Electrons at fillings 1/4, 3/8 and 2/3 of the lowest Landau level, in a square quantum well

Spin-polarized electrons on the infinite plane are confined to the lowest Landau level, with ν particles per flux quantum. Lengths are in magnetic lengths ℓ, and energies in e²/ℓ. The heights z and z′ are averaged over the lowest subband of a well of width 2, with density ∝ sin²(πz/2). The pair potential is v(r) = ⟨1/√(r² + (z − z′)²)⟩, with transform v̂(k) = (2π/k)⟨exp(−k|z − z′|)⟩. We bound ε, the least interaction energy per particle less the uniform mean field, in this projected model.

Bounds are rounded outwards: lower ones and their terms down, and upper ones (the trial states' energies) up. Gaps and percentages come from the printed numbers.

The guiding centres Rⱼ have a structure factor s = ⟨|Σⱼ exp(ik·Rⱼ)|²⟩/N ≥ 0, averaged over angles and without the mean density's peak. Write x = k² and [f] = ∫s f exp(−x/2) dx. A particle has on average aₘ = 2ν − 2(−1)ᵐ + [Lₘ] ≥ 0 partners of relative angular momentum m, with Laguerre's Lₘ(x). The statistics make aₘ = 0 for even m. Pairs of holes can't be negative in number either, so aₘ ≥ 8 − 4/ν for odd m. With U = v̂/(4π), ε = ε₀ + [U]/2, where ε₀ = −½∫U exp(−x/2) dx = −0.477864, rounded down. Since s ≥ 0, any W ≤ U has [W] ≤ [U]. A certificate is a W whose moment the constraints bound from below. Interval arithmetic proves each inequality for all x > 0.

Those are the pair constraints. For three-fermion operators O, ⟨O†O + OO†⟩ ≥ 0 gives matrix conditions on the same unknowns. T2 is for a pair with odd m and a hole with angular momentum j about it, up to some m + j. Its diagonal is aₘ/4 + [ψ] ≥ 1, where ψ = 2(i!/(i + l)!) xˡ Lᵢ⁽ˡ⁾(x)² exp(−x/2), i = min(m, j) and l = |m − j|. T1 is for three particles, up to some total angular momentum, and starts with 3a₁ + a₃ ≥ 16 − 16/(3ν).

ν = 1/4. Use T2 for m = 1 and j = 2, with ψ = x(2 − x)² exp(−x/2).
W = 0.31L₀ + 0.08025L₁ + 0.016L₂ + 0.002L₃ + 0.013ψ = 0.40825 − 0.11825x + 0.022x²/2 − 0.002x³/6 + 0.013ψ ≤ U

x | 0.5 | 1 | 2 | 4 | 7.2 | 11.8 | 15
U | 0.5393 | 0.3448 | 0.2136 | 0.1275 | 0.0798 | 0.0526 | 0.0427
W | 0.3632 | 0.3086 | 0.2131 | 0.1181 | 0.0718 | 0.0372 | 0.0027

So [W] = 0.5005 − 0.8165ν + 0.077a₁ + 0.002a₃ + 0.013(a₁/4 + [ψ] − 1), and ε ≥ −0.47787 + 0.14818 = −0.32969.

ν = 3/8.
W = 0.2916L₀ + 0.0647L₁ + 0.0165L₂ + 0.0039L₃ = 0.3767 − 0.1094x + 0.0282x²/2 − 0.0039x³/6 ≤ U

x | 0.5 | 1 | 2 | 2.7 | 4 | 8 | 15
U | 0.5393 | 0.3448 | 0.2136 | 0.1716 | 0.1275 | 0.0731 | 0.0427
W | 0.3254 | 0.2808 | 0.2091 | 0.1713 | 0.1231 | 0.0711 | −0.2856

So [W] ≥ 0.20340 + 0.053a₁ + 0.0039(3a₁ + a₃ − 16/9), and ε ≥ −0.47787 + 0.10170 = −0.37617.

ν = 2/3. Use T2 for m = 1 and j = 2, with ψ = x(2 − x)² exp(−x/2). The optimum with pair constraints alone violates it, with a₁/4 + [ψ] = 0.926.
W = 0.2981L₀ + 0.0715L₁ + 0.0137L₂ + 0.0016L₃ + 0.0112ψ = 0.3849 − 0.1037x + 0.0185x²/2 − 0.0016x³/6 + 0.0112ψ ≤ U

x | 0.5 | 1 | 2.4 | 4 | 6.1 | 13.2
U | 0.5393 | 0.3448 | 0.1872 | 0.1275 | 0.0913 | 0.0478
W | 0.3451 | 0.2970 | 0.1869 | 0.1253 | 0.0904 | 0.0397

So [W] = 0.116 + 0.066(a₁ − 2) + 0.0007(a₃ − 2) + 0.0112(a₁/4 + [ψ] − 1) + 0.0009(3a₁ + a₃ − 8), and ε ≥ −0.47787 + 0.05800 = −0.41987.

Upper bounds come from Hartree–Fock states. Uniform occupation gives νε₀, and each density wave adds its direct energy less its exchange.

State | ν = 1/4 | ν = 3/8 | ν = 2/3
uniform occupation | −0.1194 | −0.1791 | −0.3185
stripes | −0.2728 (period 4.7) | −0.3184 (period 4.3) | −0.3913 (period 4.4)
triangular Wigner crystal | −0.3056 | −0.3397 | −0.4040 (of holes)
triangular crystal of 2-particle bubbles | −0.2518 | −0.3167 | −0.3883 (of holes)

Optimized lower bounds follow, first from the pair constraints up to a given m, and last with one group of them left out.

Constraints | ν = 1/4 | ν = 3/8 | ν = 2/3 | Time
s ≥ 0 alone | −0.4779 | −0.4779 | −0.4779 | –
m ≤ 1 | −0.3480 | −0.3834 | −0.4250 | 0.05 s
m ≤ 3 | −0.3294 | −0.3782 | −0.4206 | 0.04 s
m ≤ 5 | −0.3268 | −0.3771 | −0.4206 | 0.04 s
m ≤ 7 | −0.3268 | −0.3771 | −0.4206 | 0.05 s
m ≤ 11 | −0.3265 | −0.3763 | −0.4202 | 0.09 s
m ≤ 15 | −0.3263 | −0.3763 | −0.4200 | 0.1 s
m ≤ 19 | −0.3262 | −0.3762 | −0.4200 | 0.1 s
pairs and T1 to 15 | −0.3262 | −0.3749 | −0.4200 | 0.2 s
pairs and T2 to 4 | −0.3262 | −0.3762 | −0.4195 | 0.2 s
pairs and T2 to 10 | −0.3251 | −0.3704 | −0.4172 | 0.6 s
pairs and T1 to 15 and T2 to 16 | −0.3224 | −0.3694 | −0.4164 | 1.1 s
m ≤ 19 without the statistics' zeros | −0.3265 | −0.3779 | −0.4204 | –
m ≤ 19 without aₘ ≥ 0 | −0.3773 | −0.3940 | −0.4200 | –
m ≤ 19 without hole pairs | – | – | −0.4332 | –

With gaps relative to the best trial state's gain over uniform occupation:
At ν = 1/4, −0.3224 ≤ ε ≤ −0.3056 (9.0%); T1 and T2 close 18% of the gap that pairs leave.
At ν = 3/8, −0.3694 ≤ ε ≤ −0.3397 (18%); T1 and T2 close 19% of the gap that pairs leave.
At ν = 2/3, −0.4164 ≤ ε ≤ −0.4040 (15%); T1 and T2 close 23% of the gap that pairs leave.

The first amplitudes at the relaxations' optima are uncertified, and 0 means under 0.0005.

m | 1 | 3 | 5 | 7
pseudopotential Vₘ | 0.426 | 0.274 | 0.217 | 0.185
ν = 1/4: aₘ with pair constraints | 0 | 0 | 0.60 | 5.27
with T1 and T2 | 0 | 0 | 2.35 | 0.92
in the best trial state | 0.06 | 0.54 | 1.42 | 1.78
ν = 3/8: aₘ with pair constraints | 0 | 1.37 | 4.63 | 0.57
with T1 and T2 | 0 | 2.42 | 2.13 | 1.06
in the best trial state | 0.46 | 1.80 | 2.13 | 1.34
ν = 2/3: aₘ with pair constraints | 2.00 | 2.19 | 4.47 | 2.45
with T1 and T2 | 2.00 | 2.76 | 3.13 | 2.59
in the best trial state | 2.14 | 2.70 | 3.04 | 2.76